Bound states of a waveguide junction with three leads

· · A ·
← B C D
· ↓ · ↓

A to D are unit squares. Each arrow continues its row or column to infinity. With hard walls, bound the eigenvalues λₙ of −∇² below the continuum.

Bounds are rounded outwards (lower ones down, upper ones up). Gaps and binding energies come from the printed numbers.

The leads are 1 wide, so the continuum's edge is π² = 9.869604. Cutting off the leads and separating these pieces, with Neumann conditions on all sides that aren't entirely wall, can only lower any level that lies below the edge:

piece | size | hard on | levels/π²
A | 1×1 | left, right, top | too high: 1 + (1/2)² = 5/4
B | 1×1 | top | 0 + (1/2)² = 1/4; too high: 1 + (1/2)² = 5/4
C | 1×1 | bottom | 0 + (1/2)² = 1/4; too high: 1 + (1/2)² = 5/4
D | 1×1 | right, top | (1/2)² + (1/2)² = 1/2; too high: (1/2)² + (3/2)² = 5/2

With three values below 1, at most three levels lie there. Hard walls around BCD give 10/9, too high to show binding.

Cut each lead off. A hard wall at the cut raises the levels. A Robin wall with the coefficient κ = √(t − ε), where t is that lead's threshold, can only lower any level that lies below the energy ε. With ε at the edge, finite elements (Lehmann–Goerisch from below, Ritz from above) bracket the count:

lead kept, in widths | Robin levels ≥ | hard levels ≤ | count | time
0 | 3.977, 7.367, 10.58 | 8.166, 13.93 | 1 to 2 | 0.3 s
1/2 | 6.908, 8.397, 10.55 | 7.394, 9.708, 12.34 | 2 | 0.4 s
3/2 | 7.139, 8.725, 10.20 | 7.159, 8.852, 10.96 | 2 | 0.5 s

Putting ε at each level gives the lower bounds below, and trial tails that decay at the rate κ give the upper ones. Binding is the edge minus the upper bound.

n | κ | lower | upper | binding/edge | gap/binding
1 | 1.649 | 7.14948 | 7.14969 | 27.6% | 0.0077%
2 | 1.042 | 8.78251 | 8.78272 | 11.0% | 0.019%

So exactly two levels lie below the edge. The maps give the trial probabilities in percent (uncertified), with the sign of ψ, or ± where both signs matter.

n = 1, with 12% in the leads:
 ·  6  ·
33 40  9

n = 2, with 33% in the leads:
  ·  −3   ·
+26 −16 −22